The one-dimensional soft-Coulomb model of [Li–H]²⁺

Two electrons on a continuous line repel by w(r) = 1/√(r² + 2.25), in atomic units. Fixed nuclei of charges 3 and 1 at x = −2.5 and 2.5 attract each with v(x) = −3/√((x + 2.5)² + 2.25) − 1/√((x − 2.5)² + 2.25). E is the lowest singlet. Nuclear repulsion is not included.

Bounds, including those on v and orbital energies, are rounded outwards (lower ones down, upper ones up). Tabulated gaps come from the printed numbers.

Cutting the line at ±10 with Neumann conditions can only lower E, and v ≥ −0.472 outside. With one or two electrons out there, their repulsion dropped and the rest bounded as below, the energy is at least −1.823 − 0.472 = −2.295 or −2 × 0.472 = −0.944. So a lower bound for |x| < 10 holds on the whole line, up to −2.295.

At the nuclei, v(−2.5) = −2 − 1/√27.25 = −2.192 and v(2.5) = −3/√27.25 − 2/3 = −1.241. Inside the cuts, orbitals 1 to 6 have energies of at least −1.823, −1.283, −1.060, −0.833, −0.642, −0.516. Dropping w gives E ≥ −2 × 1.823 = −3.646.

A preliminary trial state gives E ≤ −3.11. Bazley's inequality w ≥ P[P(w + c)⁻¹P]⁻¹P − c holds for any projection P and shift c > 0. If P keeps the orbital products with energy under the cutoff −3.11 + c, all others stay at or above −3.11, and a finite matrix gives the bound. For the orbitals (1,1) alone, ⟨w⟩ ≈ 0.546 would become 1/1.376 − 0.2 ≈ 0.527 at c = 0.2. The cutoff −2.91 keeps (1,1) and (1,2), where 1/(w + 0.2) ≈ [[1.376, −0.045], [−0.045, 1.584]]. From unrounded entries and orbital energies, H becomes [[−3.1172, 0.0206], [0.0206, −2.6729]], which gives −3.119. The best trial state's main configurations in the first eight orbitals have these uncertified weights.
orbitals | energy | in that matrix's lowest state | in the best trial state (hard-wall orbitals)
(1,1) | −2 × 1.823 = −3.646 | 0.9979 | 0.9829
(1,3) | −1.823 − 1.060 = −2.883 | left out | 0.0062
(2,2) | −2 × 1.283 = −2.566 | left out | 0.0037
(1,4) | −1.823 − 0.833 = −2.656 | left out | 0.0032
(1,2) | −1.823 − 1.283 = −3.106 | 0.0021 | 0.0024
(2,3) | −1.283 − 1.060 = −2.343 | left out | 0.0006
(1,6) | −1.823 − 0.516 = −2.339 | left out | 0.0003
all others | – | under 0.0005 | 0.0007

Rayleigh–Ritz with walls at ±10 gives upper bounds, and gaps are relative to w's effect, 0.535.
c | cutoff | Neumann states | lower | upper | gap | time
0.2 | −2.91 | 2 | −3.119 | −3.099 | 3.7% | 20 ms
0.7 | −2.41 | 6 | −3.1124 | −3.1093 | 0.58% | 20 ms
1.5 | −1.61 | 20 | −3.11161 | −3.11113 | 0.090% | 20 ms
3 | −0.11 | 72 | −3.111484 | −3.111424 | 0.011% | 30 ms
10 | 6.89 | 307 | −3.1114707 | −3.1114695 | 0.00022% | 90 ms
So −3.1114707 ≤ E ≤ −3.1114695. Even without w, the enclosures of the orbital energies would leave a gap of 5.7×10⁻⁷. Removing one electron leaves [Li–H]³⁺ in [−1.82244, −1.82243], costing 1.2890295 to 1.2890407.

Moving the two nuclei gives:
distance | nuclear repulsion | that plus E
4 | 3w(4) = 0.7022 | [−2.51238, −2.51237]
4.5 | 3w(4.5) = 0.6325 | [−2.52515, −2.52514]
5 | 3w(5) = 0.57469577 | [−2.5367750, −2.5367737]
5.5 | 3w(5.5) = 0.5262 | [−2.54758, −2.54757]
6.5 | 3w(6.5) = 0.4497 | [−2.56669, −2.56668]
The total falls at each step outwards.